Charge transfer with eight strictly correlated electrons on 9 sites of a honeycomb lattice

A finite lattice model has eight electrons, at most two per site. Along two unit vectors at 60°, the sites are A (2,0), B (2,1), C (3,1), D (1,2), E (3,2), F (1,3), G (2,3), H (0,4), J (0,5):

  A
   B C
  D   E
   F G
  H
   J

The Coulomb pair energy 100/r is rounded to w = 100, 58, 50, 38, 33, 29, 28, 23 at squared distances r² = 1, 3, 4, 7, 9, 12, 13, 19. A pair on one site has w = 150. For 0 ≤ x ≤ 1 the mean occupations are ρ = A 0.1 + x, B 0.7, C 0.5, D 0.9, E x, F 1, G 0.8, H 2 − x, J 2 − x. A plan is a mixture of configurations (lists of occupied sites) with these means, and V(x) is the least mean repulsion of any plan.

The pair energies are
    A   B   C   D   E   F   G   H   J
A 150 100  58  58  38  38  33  29  23
B     150 100 100  58  58  50  38  29
C         150  58 100  50  58  33  28
D             150  50 100  58  58  38
E                 150  58 100  38  33
F                     150 100 100  58
G                         150  58  50
H                             150 100
J                                 150

Lower bounds. For a potential u on the sites, let c be the least of repulsion minus summed u over the 2907 configurations. Averaging over a plan gives V(x) ≥ c + Σ u_i ρ_i(x), a line of slope u_A + u_E − u_H − u_J. Each u below is optimal at the stated x, and a configuration that attains c is in brackets.
1. At x = 0, u = (0, 134, 80, 200, 58, 316, 174, 337, 256) has c = 1714 − 1700 = 14 (ACDFGHHJ) and Σuρ = 1955 − 535x, so V ≥ 1969 − 535x.
2. At x = 1, u = (0, 89, 41, 76, 31, 126, 63, 85, 26) has c = 1540 − 385 = 1155 (AACDEFHJ) and Σuρ = 549.6 − 80x, so V ≥ 1704.6 − 80x.
3. Lines 1 and 2 cross at x ≈ 0.58, where u = (0, 142, 83, 193, 98, 261, 158, 220, 139) has c = 1651 − 1211 = 440 (ABDEFGHJ) and Σuρ = 1420 − 261x, so V ≥ 1860 − 261x.
4. Lines 1 and 3 cross at x ≈ 0.40, where u = (0, 142, 51, 198, 66, 288, 180, 298, 217) has c = 1724 − 1540 = 184 (ABDFGHJJ) and Σuρ = 1765.1 − 449x, so V ≥ 1949.1 − 449x.
5. Lines 2 and 3 cross at x ≈ 0.86, where u = (0, 142, 94, 158, 84, 233, 141, 192, 114) has c = 1661 − 1074 = 587 (ABCDFGHJ) and Σuρ = 1246.4 − 222x, so V ≥ 1833.4 − 222x.
6. Lines 1 and 4 cross at x ≈ 0.23, where u = (0, 142, 80, 200, 95, 319, 211, 329, 248) has c = 1714 − 1716 = −2 (ACDFGHHJ) and Σuρ = 1961.2 − 482x, so V ≥ 1959.2 − 482x.
7. Lines 3 and 4 cross at x ≈ 0.47, where u = (0, 141, 50, 193, 66, 261, 157, 271, 190) has c = 1633 − 1312 = 321 (ABDEFHJJ) and Σuρ = 1606 − 395x, so V ≥ 1927 − 395x.
8. Lines 3 and 5 cross at x ≈ 0.68, where u = (0, 142, 94, 182, 109, 261, 169, 220, 139) has c = 1651 − 1222 = 429 (ABDEFGHJ) and Σuρ = 1424.4 − 250x, so V ≥ 1853.4 − 250x.
9. Lines 2 and 5 cross at x ≈ 0.91, where u = (0, 89, 41, 86, 31, 136, 63, 95, 36) has c = 1540 − 425 = 1115 (AACDEFHJ) and Σuρ = 608.6 − 100x, so V ≥ 1723.6 − 100x.
10. Lines 1 and 6 cross at x ≈ 0.18, where u = (0, 142, 88, 208, 66, 324, 182, 337, 256) has c = 1714 − 1732 = −18 (ACDFGHHJ) and Σuρ = 1986.2 − 527x, so V ≥ 1968.2 − 527x.
11. Lines 4 and 6 cross at x ≈ 0.31, where u = (0, 142, 51, 200, 66, 290, 182, 300, 219) has c = 1724 − 1552 = 172 (ABDFGHJJ) and Σuρ = 1778.5 − 453x, so V ≥ 1950.5 − 453x.
12. Lines 4 and 7 cross at x ≈ 0.41, where u = (0, 142, 51, 198, 66, 266, 158, 276, 195) has c = 1724 − 1430 = 294 (ABDFGHJJ) and Σuρ = 1637.5 − 405x, so V ≥ 1931.5 − 405x.
13. Lines 5 and 8 cross at x ≈ 0.71, where u = (0, 142, 94, 158, 85, 237, 145, 196, 115) has c = 1679 − 1106 = 573 (ABCEFFHJ) and Σuρ = 1263.6 − 226x, so V ≥ 1836.6 − 226x.

Upper bounds. At both ends, and wherever the highest line changes, a plan attains it:
x = 0: 0.5 BDFGHHJJ + 0.2 CDFGHHJJ + 0.1 ACDFHHJJ + 0.1 BCDFHHJJ + 0.1 BCFGHHJJ costs 0.5·2024 + 0.2·1970 + 0.1·1796 + 0.1·1930 + 0.1·1904 = 1969.
Lines 1 and 10, x = 0.8/8 = 0.1: 0.4 BDFGHHJJ + 0.1 ACDFGHHJ + 0.1 ACDFGHJJ + 0.1 BCDFHHJJ + 0.1 BCFGHHJJ + 0.1 BDEFHHJJ + 0.1 CDFGHHJJ costs 0.4·2024 + 0.1·1714 + 0.1·1633 + 0.1·1930 + 0.1·1904 + 0.1·1908 + 0.1·1970 = 1915.5.
Lines 10 and 6, x = 9/45 = 0.2: 0.3 BDFGHHJJ + 0.2 ACDFGHHJ + 0.2 BDEFHHJJ + 0.1 ACDFGHJJ + 0.1 BCDFGHJJ + 0.1 BCFGHHJJ costs 0.3·2024 + 0.2·1714 + 0.2·1908 + 0.1·1633 + 0.1·1775 + 0.1·1904 = 1862.8.
Lines 6 and 11, x = 8.7/29 = 0.3: 0.3 ACDFGHHJ + 0.2 BDEFHHJJ + 0.1 ACDFGHJJ + 0.1 BBFGHHJJ + 0.1 BCDFGHJJ + 0.1 BDEFGHJJ + 0.1 BDFGHHJJ costs 0.3·1714 + 0.2·1908 + 0.1·1633 + 0.1·1966 + 0.1·1775 + 0.1·1790 + 0.1·2024 = 1814.6.
Lines 11 and 4, x = 1.4/4 = 0.35: 0.35 ACDFGHHJ + 0.2 BDEFHHJJ + 0.15 BDEFGHJJ + 0.1 BBFGHHJJ + 0.1 BCDFGHJJ + 0.05 ABDFGHJJ + 0.05 ACDFGHJJ costs 0.35·1714 + 0.2·1908 + 0.15·1790 + 0.1·1966 + 0.1·1775 + 0.05·1724 + 0.05·1633 = 1791.95.
Lines 4 and 12, x = 17.6/44 = 0.4: 0.4 ACDFGHHJ + 0.1 ABDFGHJJ + 0.1 BBEFFHJJ + 0.1 BCDFGHJJ + 0.1 BDEFGHJJ + 0.1 BDEFHHJJ + 0.1 BDEGHHJJ costs 0.4·1714 + 0.1·1724 + 0.1·1842 + 0.1·1775 + 0.1·1790 + 0.1·1908 + 0.1·1800 = 1769.5.
Lines 12 and 7, x = 4.5/10 = 0.45: 0.35 ACDFGHHJ + 0.2 BBEFFHJJ + 0.15 BDEFGHJJ + 0.1 ACDDGHHJ + 0.1 BDEGHHJJ + 0.05 ABDFGHJJ + 0.05 ACDFGHJJ costs 0.35·1714 + 0.2·1842 + 0.15·1790 + 0.1·1646 + 0.1·1800 + 0.05·1724 + 0.05·1633 = 1749.25.
Lines 7 and 3, x = 67/134 = 0.5: 0.3 ACDFGHHJ + 0.2 BBEFFHJJ + 0.2 BDEFGHJJ + 0.1 ABDEGHHJ + 0.1 ACDDGHHJ + 0.1 ACDFGHJJ costs 0.3·1714 + 0.2·1842 + 0.2·1790 + 0.1·1610 + 0.1·1646 + 0.1·1633 = 1729.5.
Lines 3 and 8, x = 6.6/11 = 0.6: 0.2 ABDEFGHJ + 0.2 ACDFGHHJ + 0.1 ABDEGHHJ + 0.1 ACDEFHHJ + 0.1 ACDFGHJJ + 0.1 BBEFFHJJ + 0.1 BCDFGHJJ + 0.1 BDEFGHJJ costs 0.2·1651 + 0.2·1714 + 0.1·1610 + 0.1·1654 + 0.1·1633 + 0.1·1842 + 0.1·1775 + 0.1·1790 = 1703.4.
Lines 8 and 13, x = 16.8/24 = 0.7: 0.3 ABDEFGHJ + 0.1 ABDEGHHJ + 0.1 ACDEFGHJ + 0.1 ACDEFHHJ + 0.1 ACDFGHHJ + 0.1 ACDFGHJJ + 0.1 BBEFFHJJ + 0.1 BCDFGHJJ costs 0.3·1651 + 0.1·1610 + 0.1·1603 + 0.1·1654 + 0.1·1714 + 0.1·1633 + 0.1·1842 + 0.1·1775 = 1678.4.
Lines 13 and 5, x = 3.2/4 = 0.8: 0.4 ABDEFGHJ + 0.1 ABCEFFHJ + 0.1 ABDEGHHJ + 0.1 ACDEFGHJ + 0.1 ACDEFHHJ + 0.1 ACDFGHJJ + 0.1 BCDFGHJJ costs 0.4·1651 + 0.1·1679 + 0.1·1610 + 0.1·1603 + 0.1·1654 + 0.1·1633 + 0.1·1775 = 1655.8.
Lines 5 and 9, x = 109.8/122 = 0.9: 0.4 ABDEFGHJ + 0.2 ACDEFGHJ + 0.1 ABCDFGHJ + 0.1 ABCEFFHJ + 0.1 ABDEGHHJ + 0.1 ACDEFHJJ costs 0.4·1651 + 0.2·1603 + 0.1·1661 + 0.1·1679 + 0.1·1610 + 0.1·1576 = 1633.6.
Lines 9 and 2, x = 19/20 = 0.95: 0.4 ABDEFGHJ + 0.25 ACDEFGHJ + 0.1 ABDEGHHJ + 0.05 AACDEFHJ + 0.05 ABCDEFHJ + 0.05 ABCDFGHJ + 0.05 ABCEFFHJ + 0.05 ABCEFFJJ costs 0.4·1651 + 0.25·1603 + 0.1·1610 + 0.05·1540 + 0.05·1629 + 0.05·1661 + 0.05·1679 + 0.05·1620 = 1628.6.
x = 1: 0.5 ABDEFGHJ + 0.2 ACDEFGHJ + 0.1 AACDEFHJ + 0.1 ABCDEFHJ + 0.1 ABCEFGHJ costs 0.5·1651 + 0.2·1603 + 0.1·1540 + 0.1·1629 + 0.1·1616 = 1624.6.
Mixing neighbouring plans attains it in between, so V is exact throughout. Its greatest sag below its end-to-end chord is 67.3, and relative to that the largest gap was 75% with 2 lines, 21% with 3, 10% with 4, 5.2% with 5 or 6, 1.3% with 7 or 8, 1.0% with 9, 0.61% with 10 or 11 and 0.51% with 12.

At a kink two potentials are optimal, so their difference stops a combination of counts n from fluctuating:
x | slope | in every optimal plan
0.1 | −535 → −527 | n(AHJ) = 4
0.2 | −527 → −482 | 37n(EG) + 8n(AB) + 3n(F) = 48, and also n(AB) = 1
0.3 | −482 → −453 | n(ABD) = 2
0.35 | −453 → −449 | n(ABCE) = 2
0.4 | −449 → −405 | n(FGHJ) = 5
0.45 | −405 → −395 | 5n(AE) + 4n(BCG) = 13
0.5 | −395 → −261 | 33n(C) + 32n(E) + n(BG) − 51n(HJ) = −119, and also n(CE) = 1
0.6 | −261 → −250 | n(CEG) − n(D) = 1
0.7 | −250 → −226 | n(ABC) = 2
0.8 | −226 → −222 | 4n(FGH) + n(EJ) = 14
0.9 | −222 → −100 | 53n(A) − 19n(D) − 25n(GJ) − 44n(FH) = −104, and also n(A) = 1
0.95 | −100 → −80 | n(DFHJ) = 4
For any bias b between −395 and −261, V(x) − bx is least at x = 0.5.